Quantum free energy of a triple well at T = 1

With ħ and Boltzmann's constant 1, H = p²/2 + V on the whole line, and V = (1/4)x⁶ − (3/2)x⁴ + (27/16)x². Bound F = −T ln Z, where Z = tr e^(−H/T).

Bounds are rounded outwards (lower ones down, upper ones up), and the gaps between them come from the printed numbers, unless stated otherwise.

Take a Gaussian state centred at 0 with variances 2/3 in x and 6/5 in p. By Wick, ⟨x⁶⟩ = 40/9, ⟨x⁴⟩ = 4/3 and ⟨x²⟩ = 2/3, so ⟨H⟩ = 3/5 + 10/9 − 2 + 9/8 = 301/360. The variances' product is (n + ½)² = 4/5, and that Bose occupation n gives the entropy S = (n + 1)ln(n + 1) − n ln n ≈ 0.8306. Any state has ⟨H⟩ − TS ≥ F (Gibbs–Bogoliubov), so F ≤ 0.0056.

Oscillator states |n⟩ of frequency 5/4 have ⟨H⟩ = (8/25)n³ − (24/25)n² + (47/40)n + 203/400, whose lowest values are 0.508, 1.043, 1.578, 4.033, 10.328. By Peierls's inequality their Boltzmann factors sum to at most Z, so all those with n ≤ 39 together give F ≤ −0.1645.

From below, V = (63/400)x² − 289/125 + P with P = ((1/4)x² + 1/5)(x² − 17/5)² ≥ 0. Dropping P lowers every level, and leaves a harmonic well with floor −289/125 and ω² = 63/200. The floor plus T ln(2 sinh(ω/2T)), about −2.312000 − 0.564501, gives F ≥ −2.8766.

Golden–Thompson, tr e^(A+B) ≤ tr e^A e^B, puts F above its classical value: Z ≤ √(T/2π) ∫e^(−V/T). The first factor is 0.39894, and interval arithmetic puts the integral at most 8.081, so F ≥ −1.1706. Keeping ω²x²/2 with the kinetic energy, for ω = 1/2, Mehler's kernel gives Z ≤ √(ω/(2π sinh(ω/T))) ∫exp((κx² − V)/T) with κ = ω²/2 − Tω tanh(ω/2T) ≈ 0.002541. The first factor is 0.390784, and with κ unrounded the integral is at most 8.1317, so F ≥ −1.1562.

Jensen's inequality for paths about their centroid (Feynman–Hibbs) smears V with variance 1/(12T) = 1/12 into (1/4)x⁶ − (19/16)x⁴ + (65/64)x² + 257/2304. The same formula then bounds Z from below, with an integral of at least 4.6983, so F ≤ −0.6282. Binding paths to their centroid with frequency ω = 10/3 (Feynman–Kleinert) cuts the variance to v = (T/ω²)(u coth u − 1) ≈ 0.0711, where u = ω/2T, and adds T ln(sinh u/u) − ω²v/2 ≈ 0.0314. The potential is then about 0.25x⁶ − 1.233x⁴ + 1.104x² + 0.1300. Unrounded, it gives an integral of at least 4.839, so F ≤ −0.6577.

Another split, picked for its gap in a larger basis, is V = (133/48)x² − 338/27 + P with P = ((1/4)x² + 2/3)(x² − 13/3)². Now keep P, and let Π project on the harmonic well's lowest states. The levels of ΠHΠ bound F from above. Replacing P by the smaller PΠ(ΠPΠ)⁻¹ΠP (Bazley–Fox) bounds it from below, and changes only finitely many harmonic levels, so the rest sum exactly. Gaps are relative to the estimated mean energy above V's minimum, Δ ≈ 2.19.
states | F ≥ | F ≤ | gap/Δ | time
2 | −6.775 | 0.539 | 334% | <0.01 s
4 | −2.717 | 0.052 | 126% | <0.01 s
6 | −0.924 | −0.482 | 20% | <0.01 s
8 | −0.787 | −0.638 | 6.8% | <0.01 s
12 | −0.725 | −0.703 | 1.0% | <0.01 s
16 | −0.7170 | −0.7133 | 0.17% | <0.01 s
24 | −0.715820 | −0.715743 | 0.0035% | <0.01 s
32 | −0.7157942 | −0.7157905 | 0.00017% | <0.01 s
48 | −0.7157940 | −0.7157931 | 4.1×10⁻⁵% | <0.01 s
With 12 states the first levels lie in [0.06, 0.08], [0.26, 0.29], [1.24, 1.27], [2.88, 2.94], [4.63, 4.74]. With the first split, 12 states would leave an unrounded gap of 34% of Δ. That split's harmonic bound beats the first row's lower bound.

These are the bounds on F over a range of temperatures, with each simple method's parameters chosen anew.
T | harmonic: F ≥ | classical: F ≥ | Mehler: F ≥ | 48 states | Gaussian: F ≤ | Peierls: F ≤ | Hibbs: F ≤ | Kleinert: F ≤
4 | −9.032 | −5.507 | −5.486 | [−5.361, −5.360] | −3.905 | −4.575 | −5.354 | −5.355
2 | −4.697 | −2.271 | −2.251 | [−2.024, −2.023] | −1.030 | −1.399 | −2.000 | −2.006
1 | −2.877 | −1.171 | −1.157 | [−0.716, −0.715] | 0.006 | −0.164 | −0.628 | −0.657
1/2 | −2.149 | −1.022 | −1.011 | [−0.215, −0.214] | 0.328 | 0.276 | 0.023 | −0.075
1/4 | −1.874 | −1.209 | −1.196 | [−0.025, −0.024] | 0.404 | 0.398 | 0.347 | 0.205